# Aronszajn's intermediate Hamiltonians, which keep a few squares of a positive perturbation: 5 electrons in 4 orbitals of the radical O[CH]O with its O1–C–O3–H6 dihedral at 120°

The radical CH₃O₂ (SMILES O[CH]O, with its heavy atoms numbered from the left), turned about its C–O3 bond so that the dihedral O1–C–O3–H6 is 120° (from 18°). Bond lengths in Å: C–O3 1.36. We keep 5 electrons in 4 localized ROHF/cc-pVDZ orbitals of the doublet, and freeze the other 20. Filled in the mean field: 1 = σ(C–O3), 2 = p(O3). Half filled: 3 = sp(C). Empty: 4 = σ*(C–O3). The exchange integrals (pq|pq) listed below are rounded up, to keep the repulsion positive.

H = Σ h_pq E_pq + ½ Σ (pq|rs) (E_pq E_rs − δ_qr E_ps), where E_pq = a†_p↑ a_q↑ + a†_p↓ a_q↓. It is defined by these rounded integrals, in units of 5 millihartree, with h_pq = h_qp and (pq|rs) = (qp|rs) = (rs|pq). Any others are zero.
h11 = −706, h22 = −567, h33 = −380, h44 = −434, h12 = −2, h13 = 12, h14 = 60, h23 = 6, h24 = −3, h34 = −23
(11|11) = 170, (11|22) = 129, (11|33) = 90, (11|44) = 142, (22|22) = 150, (22|33) = 67, (22|44) = 111, (33|33) = 113, (33|44) = 97, (44|44) = 135
(12|12) = 12, (13|13) = 5, (14|14) = 35, (23|23) = 1, (24|24) = 6, (34|34) = 7
(11|13) = −6, (11|14) = −17, (11|23) = −2, (11|24) = 1, (11|34) = 7, (22|13) = −6, (22|14) = −32, (22|23) = −5, (22|24) = 1, (22|34) = 7, (33|13) = 5, (33|14) = 16, (33|23) = 3, (44|13) = −4, (44|14) = −4, (44|23) = −1, (44|24) = 1, (44|34) = 3
(12|24) = −6, (12|34) = 1, (13|14) = 5, (13|23) = 1, (13|34) = 3, (14|23) = 3, (14|24) = −1, (14|34) = −4

Proved bounds are rounded outwards, and the gaps between them come from the printed numbers. Means, estimates and other approximate numbers below are rounded one at a time, so a list of them can miss its exact total in the last digit, and one that shows as zero may just be small.

Let E be the lowest energy of 5 electrons in a doublet. The plan is to write H = B + V, where B's spectrum is known and V is positive, and then to keep just enough of V. We use the whole space to decide what to keep. But the proof needs V's action on only a few states, so it also works when there are infinitely many, provided that B has only finitely many levels, and no continuum, below E. Write n1 = E_11, T12 = E_12 + E_21 and so on.

## A trial state

H is small enough to diagonalize numerically, so we use the ground state and its energy to choose a short trial state, allowing up to nine configurations and 30 determinants in all. For an upper bound, mix these configurations, where |22↑0⟩ means a†_1↑ a†_1↓ a†_2↑ a†_2↓ a†_3↑ acting on the vacuum, and so on:
φ1 = |22↑0⟩
φ2 = |02↑2⟩
φ3 = |↑2↓↑⟩ − |↓2↑↑⟩
φ4 = |20↑2⟩
φ5 = |022↑⟩
φ6 = |↑202⟩
φ7 = |↑↑2↓⟩ − |↓↑2↑⟩
The determinant |22↑0⟩ has the energy −2·706 − 2·567 − 380 + 170 + 150 + 4·129 + 2·90 + 2·67 − 2·12 − 5 − 1 = −1806. By the Slater–Condon rules, the lower triangle of ⟨φi|H + 1806|φj⟩ is
φ1: 0
φ2: 35, 461
φ3: 5, −17, 420
φ4: 6, 12, −6, 311
φ5: −5, 6, 6, 0, 410
φ6: 4, −4, −6, 0, −3, 310
φ7: 6, 5, −1, −1, −4, 0, 710
Take ψ = 200 φ1 − 15 φ2 − 3 φ3 − 3 φ4 + 3 φ5 − 3 φ6 − 2 φ7. Then ⟨ψ|H + 1806|ψ⟩ = −120472 and ⟨ψ|ψ⟩ = 40278, so E ≤ −1806 − 120472/40278 ≤ −1808.99.

## Choosing the solvable part

Taking V to be the whole repulsion would leave a lowest energy of about −3003, which is far too low. So put only the repulsion of the density's fluctuation into V. That is ½ Σ (pq|rs) δE_pq δE_rs, with each δE measured from its mean in φ1, and an exact Cholesky factorization shows that it is a sum of squares. What it leaves of H is
−1526.5 − 129 n1 − 26.5 n2 − 16 n3 + 77.5 n4 − 2 T12 − 4.5 T13 − 10 T14 − 4 T23 + T34
Squaring a_p ± a_q and its adjoint bounds each ±T_pq by n_p + n_q, by 4 − n_p − n_q, and so by 2. Use the first if φ1 has fewer than two electrons in p and q, the second if it has more, and otherwise 2. Putting those squares into V too leaves
B = −1588.5 − 122.5 n1 − 20.5 n2 − 8.5 n3 + 76.5 n4

From here on, measure energies from −1806, so that the upper bound from ψ is −2.99. With the occupations written in a row, the lowest of B's 20 doublet levels are
−77 for 2210, −65 for 2120, 8 for 2201, 20 for 2111 (two states), 32 for 2021
Each square that we keep will have rank one, so adding it to B can lift only one level past a given energy. So a tight bound needs a square for each level of B below E. If no level lies between E and the energy of ψ, that is two squares.

## Keeping one square

Since V = H − B is positive, the Cauchy–Schwarz inequality gives V ≥ V|ψ⟩⟨ψ|V/⟨ψ|V|ψ⟩. More generally, for several states u,
V ≥ Σ V|u_j⟩ (S⁻¹)_jk ⟨u_k|V, with S_jk = ⟨u_j|V|u_k⟩,
because the difference is (1 − R)† V (1 − R), for R = Σ |u_j⟩ (S⁻¹)_jk ⟨u_k|V. Call B plus the right-hand side H′. It acts on each u just as H does, so it is best to start with a good trial state.
For the normalized ψ, V has a mean of about 71.5, and Vψ has a length of about 78.0, with 89% of its weight on 2210 and 9.9% on 0212, leaving out any smaller parts.

The lowest levels of H′ are now about −65.00, −3.05 and 8.02. In its lowest state, the part of V that has been left out has a mean of about 143.99.

## The second square

Let w be the lowest state of H′, normalized, and V′ the part of V that is left out. Adding a state χ to the u raises the energy of w by ⟨χ|V′|w⟩²/⟨χ|V′|χ⟩, but the lowest level can't rise past the present second one. For each new square, we evaluate that formula for every configuration of up to six determinants that the u don't already span. The leading candidates are those in the top three, either by that formula or by their weight in w. Here are the leading candidates out of 20 configurations, with computed values.

|22↑0⟩: weight 0.000 in w, raises its energy by 0.78, new lowest level −64.46
|2↑20⟩: weight 1.000 in w, raises its energy by 143.99, new lowest level −3.06
|↑↓2↑⟩ − |↓↑2↑⟩: weight 0.000 in w, raises its energy by 7.26, new lowest level −61.36
2|↑↑2↓⟩ − |↑↓2↑⟩ − |↓↑2↑⟩: weight 0.000 in w, raises its energy by 11.81, new lowest level −59.49
|02↑2⟩: weight 0.000 in w, raises its energy by 0.00, new lowest level −65.00

Take χ1 = |2↑20⟩. For the normalized χ1, V has a mean of about 144.0, and Vχ1 has a length of about 161.0, with 80% of its weight on 2120, 14% on 1121 and 4.7% on 0122, leaving out any smaller parts.

The lowest levels of H′ are now about −3.06, 8.02 and 18.53. In its lowest state, the part of V that has been left out has a mean of about 0.21.
The lowest level is now within about 12% of the upper bound, which is our rule for stopping.

## Proving the bound

Completing squares in two different orders shows that the number of levels of H′ below L is the number of levels of B below L, less the number of negative eigenvalues of the Weinstein–Aronszajn matrix
W_jk = S_jk + ⟨u_j|V (B − L)⁻¹ V|u_k⟩.
Take L = −3.06, which has two levels of B below it. With the states as written, and not normalized, the lower triangle of W is about
ψ: −498
χ1: −233, −155
Gaussian elimination in exact arithmetic, on the unrounded matrix, gives pivots of about −498 and −46, of which two are negative. So H′ has no level below L, and E ≥ −1806 − 3.06 = −1809.06.

## Result

So −1809.06 ≤ E ≤ −1808.99 is proved for this Hamiltonian. The window is 0.07 wide (about 0.35 millihartree), against the 2.99 by which the upper bound lies below the mean-field determinant. Diagonalizing in floating point gives E ≈ −1809.02, which isn't part of the proof.

# The same method for 5 electrons in 4 orbitals of the radical O[CH]O with its O1–C–O3–H6 dihedral at 150°

The radical CH₃O₂ (SMILES O[CH]O, with its heavy atoms numbered from the left), turned about its C–O3 bond so that the dihedral O1–C–O3–H6 is 150° (from 18°). Bond lengths in Å: C–O3 1.36. We keep 5 electrons in 4 localized ROHF/cc-pVDZ orbitals of the doublet, and freeze the other 20. Filled in the mean field: 1 = σ(C–O3), 2 = p(O3). Half filled: 3 = sp(C). Empty: 4 = σ*(C–O3). The exchange integrals (pq|pq) listed below are rounded up, to keep the repulsion positive.

H = Σ h_pq E_pq + ½ Σ (pq|rs) (E_pq E_rs − δ_qr E_ps), where E_pq = a†_p↑ a_q↑ + a†_p↓ a_q↓. It is defined by these rounded integrals, in units of 5 millihartree, with h_pq = h_qp and (pq|rs) = (qp|rs) = (rs|pq). Any others are zero.
h11 = −706, h22 = −567, h33 = −381, h44 = −434, h12 = −3, h13 = 12, h14 = 60, h23 = 17, h24 = −4, h34 = −23
(11|11) = 170, (11|22) = 129, (11|33) = 91, (11|44) = 142, (22|22) = 148, (22|33) = 69, (22|44) = 111, (33|33) = 112, (33|44) = 97, (44|44) = 135
(12|12) = 12, (13|13) = 5, (14|14) = 35, (23|23) = 5, (24|24) = 6, (34|34) = 7
(11|13) = −6, (11|14) = −17, (11|23) = −5, (11|24) = 1, (11|34) = 7, (22|13) = −6, (22|14) = −31, (22|23) = −14, (22|24) = 2, (22|34) = 7, (33|12) = 1, (33|13) = 5, (33|14) = 15, (33|23) = 7, (33|24) = −1, (33|34) = 1, (44|12) = −1, (44|13) = −3, (44|14) = −4, (44|23) = −2, (44|34) = 3
(12|24) = −5, (12|34) = 3, (13|14) = 5, (13|23) = 2, (13|24) = 1, (13|34) = 3, (14|23) = 9, (14|24) = −2, (14|34) = −4, (23|34) = −1, (24|34) = 1

Let E be the lowest energy of 5 electrons in a doublet.

## A trial state

H is small enough to diagonalize numerically, so we use the ground state and its energy to choose a short trial state, allowing up to nine configurations and 30 determinants in all. For an upper bound, mix these configurations, where |22↑0⟩ means a†_1↑ a†_1↓ a†_2↑ a†_2↓ a†_3↑ acting on the vacuum, and so on:
φ1 = |22↑0⟩
φ2 = |02↑2⟩
φ3 = |↑↑2↓⟩ − |↓↑2↑⟩
φ4 = |↑2↓↑⟩ − |↓2↑↑⟩
φ5 = |20↑2⟩
φ6 = |022↑⟩
φ7 = |↑202⟩
φ8 = |2↑20⟩
φ9 = |↑↓↑2⟩ − |↓↑↑2⟩
The determinant |22↑0⟩ has the energy −2·706 − 2·567 − 381 + 170 + 148 + 4·129 + 2·91 + 2·69 − 2·12 − 5 − 5 = −1807. By the Slater–Condon rules, the lower triangle of ⟨φi|H + 1807|φj⟩ is
φ1: 0
φ2: 35, 459
φ3: 17, 15, 710
φ4: 5, −17, −4, 418
φ5: 6, 12, −4, −5, 313
φ6: −5, 5, −6, 8, 0, 406
φ7: 4, −2, 1, −6, 0, −3, 309
φ8: 0, 0, −83, 12, −1, 0, 0, 81
φ9: 4, −6, 15, −3, −6, −5, 7, −4, 736
Take ψ = 200 φ1 − 15 φ2 − 5 φ3 − 3 φ4 − 3 φ5 + 3 φ6 − 3 φ7 − 5 φ8 − φ9. Then ⟨ψ|H + 1807|ψ⟩ = −135820 and ⟨ψ|ψ⟩ = 40347, so E ≤ −1807 − 135820/40347 ≤ −1810.36.

## Choosing the solvable part

Taking V to be the whole repulsion would leave a lowest energy of about −3005, which is far too low. So put only the repulsion of the density's fluctuation into V. That is ½ Σ (pq|rs) δE_pq δE_rs, with each δE measured from its mean in φ1, and an exact Cholesky factorization shows that it is a sum of squares. What it leaves of H is
−1528 − 128 n1 − 29.5 n2 − 13.5 n3 + 77.5 n4 − 2 T12 − 4.5 T13 − 9.5 T14 − 11 T23 + 0.5 T24 + 1.5 T34
Squaring a_p ± a_q and its adjoint bounds each ±T_pq by n_p + n_q, by 4 − n_p − n_q, and so by 2. Use the first if φ1 has fewer than two electrons in p and q, the second if it has more, and otherwise 2. Putting those squares into V too leaves
B = −1618 − 121.5 n1 − 16.5 n2 + 0.5 n3 + 76 n4

From here on, measure energies from −1807, so that the upper bound from ψ is −3.36. With the occupations written in a row, the lowest of B's 20 doublet levels are
−86.5 for 2210, −69.5 for 2120, −11 for 2201, 6 for 2111 (two states), 23 for 2021, 35.5 for 1220
Each square that we keep will have rank one, so adding it to B can lift only one level past a given energy. So a tight bound needs a square for each level of B below E. If no level lies between E and the energy of ψ, that is three squares.

## Keeping one square

For the normalized ψ, V has a mean of about 80.4, and Vψ has a length of about 86.4, with 92% of its weight on 2210 and 7.4% on 0212, leaving out any smaller parts.

The lowest levels of H′ are now about −69.51, −11.02 and −3.60. In its lowest state, the part of V that has been left out has a mean of about 150.46.

## The second square

Here are the leading candidates out of 20 configurations, with computed values.

|22↑0⟩: weight 0.001 in w, raises its energy by 2.88, new lowest level −67.68
|2↑20⟩: weight 0.999 in w, raises its energy by 150.46, new lowest level −11.02
|↑↓2↑⟩ − |↓↑2↑⟩: weight 0.000 in w, raises its energy by 6.18, new lowest level −66.46
2|↑↑2↓⟩ − |↑↓2↑⟩ − |↓↑2↑⟩: weight 0.000 in w, raises its energy by 10.78, new lowest level −64.55
|02↑2⟩: weight 0.000 in w, raises its energy by 0.00, new lowest level −69.51

Take χ1 = |2↑20⟩. For the normalized χ1, V has a mean of about 150.5, and Vχ1 has a length of about 166.3, with 82% of its weight on 2120, 13% on 1121 and 4.4% on 0122, leaving out any smaller parts.

The lowest levels of H′ are now about −11.02, −3.60 and 5.57. In its lowest state, the part of V that has been left out has a mean of about 112.72.

## The third square

|22↑0⟩: weight 0.002 in w, raises its energy by 0.14, new lowest level −10.95
|220↑⟩: weight 0.997 in w, raises its energy by 112.72, new lowest level −3.61
|2↑↓↑⟩ − |2↓↑↑⟩: weight 0.000 in w, raises its energy by 1.47, new lowest level −10.85
|↑202⟩: weight 0.000 in w, raises its energy by 2.63, new lowest level −9.48
|02↑2⟩: weight 0.000 in w, raises its energy by 0.19, new lowest level −10.89

Take χ2 = |220↑⟩. For the normalized χ2, V has a mean of about 113.0, and Vχ2 has a length of about 116.8, with 94% of its weight on 2201 and 2.4% on 1202, leaving out any smaller parts.

The lowest levels of H′ are now about −3.61, 5.47 and 5.80. In its lowest state, the part of V that has been left out has a mean of about 2.22.
The lowest level is now within about 12% of the upper bound, which is our rule for stopping.

## Proving the bound

Take L = −3.62, which has three levels of B below it. With the states as written, and not normalized, the lower triangle of W is about
ψ: −1008
χ1: −128, −153
χ2: −950, −21.9, −1593
Gaussian elimination in exact arithmetic, on the unrounded matrix, gives pivots of about −1008, −137 and −628, of which three are negative. So H′ has no level below L, and E ≥ −1807 − 3.62 = −1810.62.

## Result

So −1810.62 ≤ E ≤ −1810.36 is proved for this Hamiltonian. The window is 0.26 wide (about 1.3 millihartree), against the 3.36 by which the upper bound lies below the mean-field determinant. Diagonalizing in floating point gives E ≈ −1810.42, which isn't part of the proof.

# The same method for 5 electrons in 4 orbitals of the radical O[CH]O with its O1–C–O3–H6 dihedral at 180°

The radical CH₃O₂ (SMILES O[CH]O, with its heavy atoms numbered from the left), turned about its C–O3 bond so that the dihedral O1–C–O3–H6 is 180° (from 18°). Bond lengths in Å: C–O3 1.36. We keep 5 electrons in 4 localized ROHF/cc-pVDZ orbitals of the doublet, and freeze the other 20. Filled in the mean field: 1 = σ(C–O3), 2 = p(O3). Half filled: 3 = sp(C). Empty: 4 = σ*(C–O3). The exchange integrals (pq|pq) listed below are rounded up, to keep the repulsion positive.

H = Σ h_pq E_pq + ½ Σ (pq|rs) (E_pq E_rs − δ_qr E_ps), where E_pq = a†_p↑ a_q↑ + a†_p↓ a_q↓. It is defined by these rounded integrals, in units of 5 millihartree, with h_pq = h_qp and (pq|rs) = (qp|rs) = (rs|pq). Any others are zero.
h11 = −706, h22 = −566, h33 = −381, h44 = −434, h12 = 2, h13 = 11, h14 = 58, h23 = −24, h24 = 5, h34 = −23
(11|11) = 170, (11|22) = 129, (11|33) = 91, (11|44) = 142, (22|22) = 144, (22|33) = 72, (22|44) = 111, (33|33) = 112, (33|44) = 97, (44|44) = 135
(12|12) = 13, (13|13) = 4, (14|14) = 35, (23|23) = 9, (24|24) = 6, (34|34) = 7
(11|12) = 1, (11|13) = −5, (11|14) = −18, (11|23) = 7, (11|24) = −1, (11|34) = 7, (22|13) = −6, (22|14) = −29, (22|23) = 19, (22|24) = −3, (22|34) = 6, (33|12) = −3, (33|13) = 5, (33|14) = 14, (33|23) = −10, (33|34) = 1, (44|12) = 1, (44|13) = −3, (44|14) = −4, (44|23) = 2, (44|34) = 3
(12|13) = −1, (12|24) = −5, (12|34) = −4, (13|14) = 5, (13|23) = −3, (13|24) = −2, (13|34) = 2, (14|23) = −13, (14|24) = 2, (14|34) = −4, (23|34) = 2, (24|34) = −1

Let E be the lowest energy of 5 electrons in a doublet.

## A trial state

H is small enough to diagonalize numerically, so we use the ground state and its energy to choose a short trial state, allowing up to nine configurations and 30 determinants in all. For an upper bound, mix these configurations, where |22↑0⟩ means a†_1↑ a†_1↓ a†_2↑ a†_2↓ a†_3↑ acting on the vacuum, and so on:
φ1 = |22↑0⟩
φ2 = |02↑2⟩
φ3 = |↑↑2↓⟩ − |↓↑2↑⟩
φ4 = |20↑2⟩
φ5 = |2↑20⟩
φ6 = |022↑⟩
φ7 = |2↑↓↑⟩ − |2↓↑↑⟩
φ8 = |↑202⟩
φ9 = |↑2↓↑⟩ − |↓2↑↑⟩
The determinant |22↑0⟩ has the energy −2·706 − 2·566 − 381 + 170 + 144 + 4·129 + 2·91 + 2·72 − 2·13 − 4 − 9 = −1808. By the Slater–Condon rules, the lower triangle of ⟨φi|H + 1808|φj⟩ is
φ1: 0
φ2: 35, 460
φ3: −24, −22, 719
φ4: 6, 13, 6, 315
φ5: 0, 0, −79, 1, 86
φ6: −5, 7, 2, 0, 0, 409
φ7: 4, 0, −10, −5, 7, 2, 279
φ8: 4, −3, −2, 0, 0, −2, 22, 307
φ9: 3, −17, 5, −5, −17, 6, −12, −4, 416
Take ψ = 200 φ1 − 15 φ2 + 7 φ3 − 3 φ4 + 6 φ5 + 3 φ6 − 3 φ7 − 2 φ8 − 2 φ9. Then ⟨ψ|H + 1808|ψ⟩ = −149588 and ⟨ψ|ψ⟩ = 40407, so E ≤ −1808 − 149588/40407 ≤ −1811.70.

## Choosing the solvable part

Taking V to be the whole repulsion would leave a lowest energy of about −3006, which is far too low. So put only the repulsion of the density's fluctuation into V. That is ½ Σ (pq|rs) δE_pq δE_rs, with each δE measured from its mean in φ1, and an exact Cholesky factorization shows that it is a sum of squares. What it leaves of H is
−1526 − 128 n1 − 34 n2 − 9 n3 + 77.5 n4 + T12 − 4 T13 − 9.5 T14 + 14.5 T23 − 2.5 T24 − 0.5 T34
Squaring a_p ± a_q and its adjoint bounds each ±T_pq by n_p + n_q, by 4 − n_p − n_q, and so by 2. Use the first if φ1 has fewer than two electrons in p and q, the second if it has more, and otherwise 2. Putting those squares into V too leaves
B = −1628 − 123 n1 − 18.5 n2 + 9 n3 + 77 n4

From here on, measure energies from −1808, so that the upper bound from ψ is −3.70. With the occupations written in a row, the lowest of B's 20 doublet levels are
−94 for 2210, −66.5 for 2120, −26 for 2201, 1.5 for 2111 (two states), 29 for 2021, 38 for 1220
Each square that we keep will have rank one, so adding it to B can lift only one level past a given energy. So a tight bound needs a square for each level of B below E. If no level lies between E and the energy of ψ, that is three squares.

## Keeping one square

For the normalized ψ, V has a mean of about 87.3, and Vψ has a length of about 93.1, with 93% of its weight on 2210 and 5.9% on 0212, leaving out any smaller parts.

The lowest levels of H′ are now about −66.52, −26.12 and −3.76. In its lowest state, the part of V that has been left out has a mean of about 152.47.

## The second square

Here are the leading candidates out of 20 configurations, with computed values.

|22↑0⟩: weight 0.001 in w, raises its energy by 2.32, new lowest level −65.19
|2↑20⟩: weight 0.999 in w, raises its energy by 152.47, new lowest level −26.13
|↑↓2↑⟩ − |↓↑2↑⟩: weight 0.000 in w, raises its energy by 5.66, new lowest level −63.71
2|↑↑2↓⟩ − |↑↓2↑⟩ − |↓↑2↑⟩: weight 0.000 in w, raises its energy by 9.74, new lowest level −61.99
|02↑2⟩: weight 0.000 in w, raises its energy by 0.00, new lowest level −66.51

Take χ1 = |2↑20⟩. For the normalized χ1, V has a mean of about 152.5, and Vχ1 has a length of about 167.6, with 83% of its weight on 2120, 11% on 1121 and 4.4% on 0122, leaving out any smaller parts.

The lowest levels of H′ are now about −26.13, −3.77 and 0.90. In its lowest state, the part of V that has been left out has a mean of about 123.98.

## The third square

|22↑0⟩: weight 0.007 in w, raises its energy by 0.00, new lowest level −26.13
|220↑⟩: weight 0.992 in w, raises its energy by 123.98, new lowest level −3.96
|2↑↓↑⟩ − |2↓↑↑⟩: weight 0.000 in w, raises its energy by 2.32, new lowest level −25.76
|↑202⟩: weight 0.000 in w, raises its energy by 2.18, new lowest level −24.90
|02↑2⟩: weight 0.000 in w, raises its energy by 0.12, new lowest level −26.05

Take χ2 = |220↑⟩. For the normalized χ2, V has a mean of about 125.0, and Vχ2 has a length of about 129.6, with 93% of its weight on 2201, 1.9% on 2111, 1.8% on 1112 and 1.7% on 1202, leaving out any smaller parts.

The lowest levels of H′ are now about −3.96, 0.53 and 1.16. In its lowest state, the part of V that has been left out has a mean of about 0.50.
The lowest level is now within about 12% of the upper bound, which is our rule for stopping.

## Proving the bound

Take L = −3.96, which has three levels of B below it. With the states as written, and not normalized, the lower triangle of W is about
ψ: −8154.2
χ1: −178.23, −171.69
χ2: 2046.9, 27.986, −519.54
Gaussian elimination in exact arithmetic, on the unrounded matrix, gives pivots of about −8154, −168 and −4.0, of which three are negative. So H′ has no level below L, and E ≥ −1808 − 3.96 = −1811.96.

## Result

So −1811.96 ≤ E ≤ −1811.70 is proved for this Hamiltonian. The window is 0.26 wide (about 1.3 millihartree), against the 3.7 by which the upper bound lies below the mean-field determinant. Diagonalizing in floating point gives E ≈ −1811.83, which isn't part of the proof.